Lehmann's bounds on two ¹A₁ levels of HeH₃³⁺ (triangle with a tail, R = 1.5 bohr)

Two electrons move in the continuum around fixed nuclei: H(1), H(2) and H(3) form an equilateral triangle of side R, and He is a distance R beyond H(3), on the line from the triangle's centre, where R = 1.5. In atomic units Ĥ = h₁ + h₂ + 1/r₁₂, with h = −∇²/2 − 1/r_H(1) − 1/r_H(2) − 1/r_H(3) − 2/r_He. Energies omit the nuclear repulsion, 3·1/1.5 + 2/1.5 + 2·2/2.898 ≈ 4.714. The point group is C2v, with H(1) at (0, 0.75, −1.38), H(2) at (0, −0.75, −1.38), H(3) at (0, 0, −0.08) and He at (0, 0, 1.42). In the sector ¹A₁ (totally symmetric), the levels are E₀ ≤ E₁ ≤ …, with each multiplet counted once. Enclose the lowest few together.

Energy bounds are rounded outwards (lower ones and ρ down, upper ones up), and certified gaps are rounded up. The height above E₀ and its percentage come from the printed bounds.

The states of h below −0.64 are counted by the eigenvalues above 1 of its Birman–Schwinger kernel. Expanding that in 2024 Sturmians, with a bound on the rest, shows that eigenvalue number 28 is at most 0.966, so there are only 27: 12×a₁ + 6×b₂ + 6×b₁ + 3×a₂. Gaussian orbitals |i⟩ approximate those, and 2×b₂ + 2×b₁ + 3×a₁ more allow for correlation. Bounds on their residuals prove h ≥ Σ eᵢ|i⟩⟨i| − 0.64(1 − P), where P projects on all 34. These are the main ones used below, with their radius about the centre of charge, their mean inverse distance from each kind of centre (which shows where they sit) and their e:

orbital | √⟨r²⟩ | ⟨1/r_H(1)⟩ | ⟨1/r_H(3)⟩ | ⟨1/r_He⟩ | e
1a₁ | 1.44 | 0.42 | 0.88 | 1.75 | −3.464
2a₁ | 1.49 | 0.86 | 0.99 | 0.76 | −2.811
3a₁ | 1.88 | 0.75 | 0.92 | 0.65 | −1.907
4a₁ | 2.7 | 0.36 | 0.47 | 0.53 | −1.406
5a₁ | 3.2 | 0.38 | 0.42 | 0.46 | −1.209

Without repulsion a configuration has its bare energy, the sum of its e. A state with an electron outside P is only known to lie above −3.464 − 0.64 = −4.104, a ceiling on every bound from these orbitals. Bazley's projection restores part of the repulsion: by Cauchy–Schwarz, 1/r₁₂ is at least the operator that is (Q r₁₂ Q)⁻¹ on a set Q of configurations and 0 elsewhere, so that replacement lowers every level.

Alone in Q, a configuration is lifted by 1/⟨r₁₂⟩, which is less than its true ⟨1/r₁₂⟩, while the others stay at their bare energies. The lowest few are:

sector | configuration | bare | ⟨r₁₂⟩ | bare + 1/⟨r₁₂⟩ | ⟨1/r₁₂⟩
¹A₁ | (1a₁)² | −3.464 − 3.464 = −6.928 | 1.274 | −6.14 | 1.09
¹A₁ | 1a₁ 2a₁ | −3.464 − 2.811 = −6.275 | 1.849 | −5.73 | 0.800
¹A₁ | (2a₁)² | −2.811 − 2.811 = −5.622 | 1.806 | −5.07 | 0.765
¹A₁ | 1a₁ 3a₁ | −3.464 − 1.907 = −5.371 | 2.271 | −4.93 | 0.695
¹A₁ | 1a₁ 4a₁ | −3.464 − 1.406 = −4.870 | 2.648 | −4.49 | 0.499
¹A₁ | 2a₁ 3a₁ | −2.811 − 1.907 = −4.718 | 1.711 | −4.13 | 0.801
¹A₁ | 1a₁ 5a₁ | −3.464 − 1.209 = −4.673 | 3.110 | −4.35 | 0.446

That projection supplies a ρ ≤ Eₙ. Take the lowest n Ritz functions ψ of K correlated Gaussians, with upper bounds λ and residuals r = (Ĥ − λ)ψ. If their matrix of (Ĥ − x)(Ĥ − ρ) has k negative eigenvalues, then at least k levels lie between x and ρ, so Eₙ₋ₖ > x. That is Lehmann's bound. Even with half its kinetic energy, h is certified to stay above −6.1. So with T the electrons' kinetic energy and any s > 0, Ĥ + c ≥ (T + s)/2 for c = 12.2 + s/2. Dividing the product by Ĥ + c gives a weighted bound, in which (ρ + c)μ takes the place of ‖r‖² when x is near λ, for a certified μ ≥ 2⟨r|(T + s)⁻¹|r⟩. For comparison, "one by one" estimates the gap from applying that to single functions from the top down, each taking as its ρ the better of the result for the level above and Bazley's bound on it.

¹A₁ has 15·16/2 (a₁⊗a₁) + 8·9/2 (b₂⊗b₂) + 8·9/2 (b₁⊗b₁) + 3·4/2 (a₂⊗a₂) = 198 configurations. With Q made from the lowest orbitals:

orbitals | size of Q | E₀ ≥ | E₁ ≥ | E₂ ≥
1 | 1 | −6.275 | −6.144 | −5.622
2 | 3 | −6.146 | −5.639 | −5.371
3 | 4 | −6.145 | −5.638 | −5.371
4 | 7 | −6.136 | −5.615 | −5.009
6 | 10 | −6.133 | −5.614 | −5.005
9 | 21 | −6.120 | −5.600 | −4.988
13 | 38 | −6.118 | −5.596 | −4.985
27 | 126 | −6.113 | −5.591 | −4.977
30 | 153 | −6.106 | −5.587 | −4.971
34 | 198 | −6.087 | −5.562 | −4.956

Take n = 2, ρ = −4.956, s = 2 and c = 13.2. In brackets is each Ritz value's gap to its weighted lower bound, with both rounded outwards:

K | λ₀ | λ₁ | seconds
8 | −6.001 (1.013) | −5.432 (1.265) | 0.2
16 | −6.038 (0.249) | −5.479 (0.663) | 0.4
32 | −6.050 (0.055) | −5.497 (0.134) | 1.0
64 | −6.0530 (0.0086) | −5.500 (0.025) | 3.6
128 | −6.05346 (0.00098) | −5.5012 (0.0028) | 13
256 | −6.05350 (0.00013) | −5.50130 (0.00031) | 47

At K = 256, the certified gaps compare with the estimates from the matrix's diagonal alone:

level | ‖r‖²/(ρ − λ) | unweighted gap | μ(ρ + c)/(ρ − λ) | weighted gap | one by one
E₀ | 0.104/1.09750 ≈ 0.095 | 0.096 | 1.47×10⁻⁵·8.244/1.09750 ≈ 0.00011 | 0.00013 | 0.00021
E₁ | 0.121/0.54530 ≈ 0.22 | 0.23 | 2.05×10⁻⁵·8.244/0.54530 ≈ 0.00031 | 0.00031 | 0.00031

level | leading configurations (uncertified) | best enclosure | height above E₀
E₀ | (1a₁)² 76%, 1a₁ 2a₁ 19% | [−6.05363, −6.05350] | —
E₁ | 1a₁ 2a₁ 68%, (1a₁)² 19% | [−5.50161, −5.50130] | [0.55189, 0.55233] (±0.040%)